Rabi model with a Stark term: which of two sectors lies lower

A doublet (σz = ±1, σ₊ = σ₋† = |↑⟩⟨↓|) couples to an untruncated oscillator a. In units of a's quantum,
H = a†a + 0.25σz + 0.5σz a†a + (a + a†)(σ₊ + σ₋).
E₁ is the lowest energy among the states that H connects to |0,↓⟩ (no quanta), and E₂ the same for |0,↑⟩. Enclose E₂ − E₁.

Bounds, which may include a small safety margin, are rounded outwards (lower ones down, upper ones up), and pivots are rounded down. Gaps come from the printed numbers.

First sector. aσ₊ annihilates |0,↓⟩, and a†σ₊ and a†σ₋ alternately generate |0,↓⟩, |1,↑⟩, |2,↓⟩, |3,↑⟩, |4,↓⟩, …. In this chain d(n) = ⟨n|H|n⟩ and β(n) = ⟨n−1|H|n⟩², counting sites from 0.
|2j,↓⟩: d(2j) = 2j − 0.25 − 0.5(2j) = j − 0.25, β(2j) = 2j.
|2j+1,↑⟩: d(2j+1) = (2j+1) + 0.25 + 0.5(2j+1) = 3j + 1.75, β(2j+1) = 2j+1.
Thus d = −0.25, 1.75, 0.75, 4.75, 1.75, 7.75, 2.75, 10.75, … and β = 0, 1, 2, 3, 4, 5, 6, 7, ….

Second sector. aσ₋ annihilates |0,↑⟩, and a†σ₋ and a†σ₊ alternately generate |0,↑⟩, |1,↓⟩, |2,↑⟩, |3,↓⟩, |4,↑⟩, ….
|2j,↑⟩: d(2j) = 2j + 0.25 + 0.5(2j) = 3j + 0.25, β(2j) = 2j.
|2j+1,↓⟩: d(2j+1) = (2j+1) − 0.25 − 0.5(2j+1) = j + 0.25, β(2j+1) = 2j+1.
Thus d = 0.25, 0.25, 3.25, 1.25, 6.25, 2.25, 9.25, 3.25, … and β = 0, 1, 2, 3, 4, 5, 6, 7, ….

In the second sector, ψ = (35, −50, 26, −26, 9, −8, 2, −1) has Σψ² = 5227 and Σdψ² = 306.25 + 625 + 2197 + 845 + 506.25 + 144 + 37 + 3.25 = 4663.75, and the links subtract 2(1750√1 + 1300√2 + 676√3 + 234√4 + 72√5 + 16√6 + 2√7) ≥ 10865.6, so ⟨H⟩ ≤ (4663.75 − 10865.6)/5227 ≤ −1.186. For any weight q > 0, a link can lower the energy by at most qψ(n)² + (β/q)ψ(n−1)², by a completed square. So H ≥ diag R, with R(n) = d(n) − q(n) − β(n+1)/q(n+1) and q(0) = 0. In the first sector, q(2j) = 0.4(2j) and q(2j+1) = 1.25(2j+1) give
R(2j) = j − 0.25 − 0.4(2j) − 0.8 = 0.2j − 1.05,
R(2j+1) = 3j + 1.75 − 1.25(2j+1) − 2.5 = 0.5j − 2.
Beyond site 7, R(n) ≥ R(8) = −0.25 ≥ x = −1.135, so there the pivots of H − x, eliminated inwards by p(n) = d(n) − x − β(n+1)/p(n+1), are at least q(n). From q(8) = 3.2, rounding down:
p(7): 11.885 − 8/3.2 → 9.385
p(6): 3.885 − 7/9.385 → 3.139
p(5): 8.885 − 6/3.139 → 6.973
p(4): 2.885 − 5/6.973 → 2.167
p(3): 5.885 − 4/2.167 → 4.039
p(2): 1.885 − 3/4.039 → 1.142
p(1): 2.885 − 2/1.142 → 1.133
p(0): 0.885 − 1/1.133 → 0.002
All are positive, so E₁ ≥ −1.135 > −1.186 ≥ E₂.

Conversely, for E₁, ψ = (46, −40, 50, −21, 20, −6, 5, −1) has Σψ² = 7119 and Σdψ² = −529 + 2800 + 1875 + 2094.75 + 700 + 279 + 68.75 + 10.75 = 7299.25, and the links subtract 2(1840√1 + 2000√2 + 1050√3 + 420√4 + 120√5 + 30√6 + 5√7) ≥ 15364.2, so ⟨H⟩ ≤ (7299.25 − 15364.2)/7119 ≤ −1.132. For E₂, q(2j) = 2j and q(2j+1) = 0.4(2j+1) give
R(2j) = 3j + 0.25 − 2j − 2.5 = j − 2.25,
R(2j+1) = j + 0.25 − 0.4(2j+1) − 1 = 0.2j − 1.15.
Beyond site 7, R(n) ≥ R(9) = −0.35 ≥ x = −1.188, and from q(8) = 8:
p(7): 4.438 − 8/8 → 3.438
p(6): 10.438 − 7/3.438 → 8.401
p(5): 3.438 − 6/8.401 → 2.723
p(4): 7.438 − 5/2.723 → 5.601
p(3): 2.438 − 4/5.601 → 1.723
p(2): 4.438 − 3/1.723 → 2.696
p(1): 1.438 − 2/2.696 → 0.696
p(0): 1.438 − 1/0.696 → 0.001
Hence 0.051 ≤ E₁ − E₂ ≤ −1.132 + 1.188 = 0.056.

With more digits, and the two gaps' sum relative to the splitting of about 0.0534:
last site kept | E₁ | E₂ | both gaps/splitting | decided | time
1 | [−1.54, −0.66] | [−1.37, −0.74] | 28 | no | 6 ms
3 | [−1.19, −1.05] | [−1.24, −1.12] | 4.9 | no | 8 ms
5 | [−1.138, −1.126] | [−1.1913, −1.1814] | 0.41 | yes | 8 ms
7 | [−1.13400, −1.13349] | [−1.18740, −1.18698] | 0.017 | yes | 7 ms
10 | [−1.1338469, −1.1338453] | [−1.1872397, −1.1872384] | 5.4e-5 | yes | 9 ms
So −0.0533944 ≤ E₂ − E₁ ≤ −0.0533915 from the last row, against 0.5 without the coupling. The last row's upper states have ⟨a†a⟩ ≈ 1.39 and ⟨σz⟩ ≈ −0.403, against ⟨a†a⟩ ≈ 1.27 and ⟨σz⟩ ≈ −0.241 (uncertified).

With the couplings scaled by λ:
λ | E₂ − E₁
0.25 | [0.261, 0.262]
0.5 | [0.0635, 0.0636]
0.75 | [−0.0460, −0.0459]
1 | [−0.0534, −0.0533]
1.25 | [−0.0268, −0.0267]
1.5 | [−0.00847, −0.00846]
2 | [−0.000294, −0.000293]
Both levels are continuous in λ, so they cross between λ = 0.5 and 0.75.